Building the Kantorovich potential of three atoms on 9 sites of a honeycomb lattice

A finite lattice model has three atoms, at most one per site. Along two unit vectors at 60°, the sites are A (1,0), B (2,0), C (2,1), D (3,1), E (0,2), F (1,2), G (3,2), H (1,3), J (2,3):

  A B
     C D
  E F   G
     H J

The soft-core pair energy 100/(1 + r⁶/27) is rounded to w = 96, 50, 30, 7, 4, 2, 1 at squared distances r² = 1, 3, 4, 7, 9, 12, 13. The mean occupations are ρ = A 0.2, B 0.5, C 0.5, D 0.1, E 0.35, F 0.45, G 0.2, H 0.5, J 0.2. A plan is a mixture of configurations (lists of occupied sites) with these means, and V is the least mean repulsion of any plan. No quantum state with these occupations has less.

The pair energies are
   B  C  D  E  F  G  H  J
A 96 50  7 50 30  2  4  1
B    96 50 30 50  7  7  4
C       96 50 96 50 50 30
D           7 50 96 30 50
E             96  4 50  7
F                30 96 50
G                   50 96
H                      96

Given any potential u on the sites, call a configuration's repulsion minus its sum of u its net energy. If c is the lowest of the 84 net energies, averaging gives V ≥ c + Σ u_i ρ_i. Start from the Hartree potential Σ_{j≠i} w_ij ρ_j, rounded: u = A 107, B 111, C 169, D 144, E 121, F 182, G 98, H 122, J 114. The lowest is ADF, with c = 87 − 107 − 144 − 182 = −346, so V ≥ −346 + 403.45 = 57.45.

If every lowest configuration has at most k atoms in a set S, but ρ(S) > k, raising u on S by δ gains δ(ρ(S) − k), until a fuller configuration ties. Each step scans many sets for an S with a large gain. It lists the configurations that are lowest, then one that ties with them soonest and its present net energy. A site written twice counts double, and is raised by 2δ.
1. S = BCFH has ρ = 1.95 but gets 1 from ADF. BFG has 2 there, at 87 − 111 − 182 − 98 = −304, so δ = 42. Now u = (107, 153, 211, 144, 121, 224, 98, 164, 114), c = −388, V ≥ 97.35.
2. S = E has ρ = 0.35 but gets none from ADF, BFG, BFH. CEJ has 1 there, at 87 − 211 − 121 − 114 = −359, so δ = 29. Now u = (107, 153, 211, 144, 150, 224, 98, 164, 114), c = −388, V ≥ 107.5.
3. S = CDGH has ρ = 1.3 but gets 1 from ADF, BFG, BFH, CEJ. ACH has 2 there, at 104 − 107 − 211 − 164 = −378, so δ = 10. Now u = (107, 153, 221, 154, 150, 224, 108, 174, 114), c = −398, V ≥ 110.5.
4. S = DEGH has ρ = 1.15 but gets 1 from ACH, ADF, BFG, BFH, CEJ. CEH has 2 there, at 150 − 221 − 150 − 174 = −395, so δ = 3. Now u = (107, 153, 221, 157, 153, 224, 111, 177, 114), c = −401, V ≥ 110.95.
5. S = ABE has ρ = 1.05 but gets 1 from ACH, ADF, BFG, BFH, CEH, CEJ. BEH has 2 there, at 87 − 153 − 153 − 177 = −396, so δ = 5. Now u = (112, 158, 221, 157, 158, 224, 111, 177, 114), c = −406, V ≥ 111.2.
6. S = BCD has ρ = 1.1 but gets 1 from ACH, ADF, BEH, BFG, BFH, CEH, CEJ. BDH has 2 there, at 87 − 158 − 157 − 177 = −405, so δ = 1. Now u = (112, 159, 222, 158, 158, 224, 111, 177, 114), c = −407, V ≥ 111.3.
7. S = ABBCCDEF has ρ = 3.1 but gets 3 from ACH, ADF, BDH, BEH, BFG, BFH, CEH, CEJ. BCH has 4 there, at 153 − 159 − 222 − 177 = −405, so δ = 2. Now u = (114, 163, 226, 160, 160, 226, 111, 177, 114), c = −413, V ≥ 111.5.

The lowest configurations can now be mixed into ρ, and such a plan attains the bound:
probability | configuration | repulsion | sum of u
0.2 | BFG | 50 + 7 + 30 = 87 | 500
0.2 | CEJ | 50 + 30 + 7 = 87 | 500
0.15 | BFH | 50 + 7 + 96 = 153 | 566
0.1 | ACH | 50 + 4 + 50 = 104 | 517
0.1 | ADF | 7 + 30 + 50 = 87 | 500
0.1 | BCH | 96 + 7 + 50 = 153 | 566
0.1 | CEH | 50 + 50 + 50 = 150 | 563
0.05 | BEH | 30 + 7 + 50 = 87 | 500
Hence V = 0.2·87 + 0.2·87 + 0.15·153 + 0.1·104 + 0.1·87 + 0.1·153 + 0.1·150 + 0.05·87 = 111.5, which is 90.26 below the mean field, Σ_{i<j} w_ij ρ_i ρ_j ≈ 201.76. Relative to that 90.26, the gap was 60% initially, 4.4% after step 2, 0.61% after step 4 and 0.22% after step 6.

Other starting points would have given:
trial potential | u, rounded | lowest | V ≥ | gap
zero | 0, 0, 0, 0, 0, 0, 0, 0, 0 | ADH, BEG, BEJ | 41 | 78%
the Fermi–Amaldi potential, 2/3 of Σ_{j≠i} w_ij ρ_j | 72, 74, 113, 96, 81, 121, 65, 81, 76 | ADH | 61 | 56%
the potential of ρ less the one unit of charge nearest the site (its own first) | 44, 63, 121, 66, 68, 129, 44, 74, 42 | AFG | 88.45 | 26%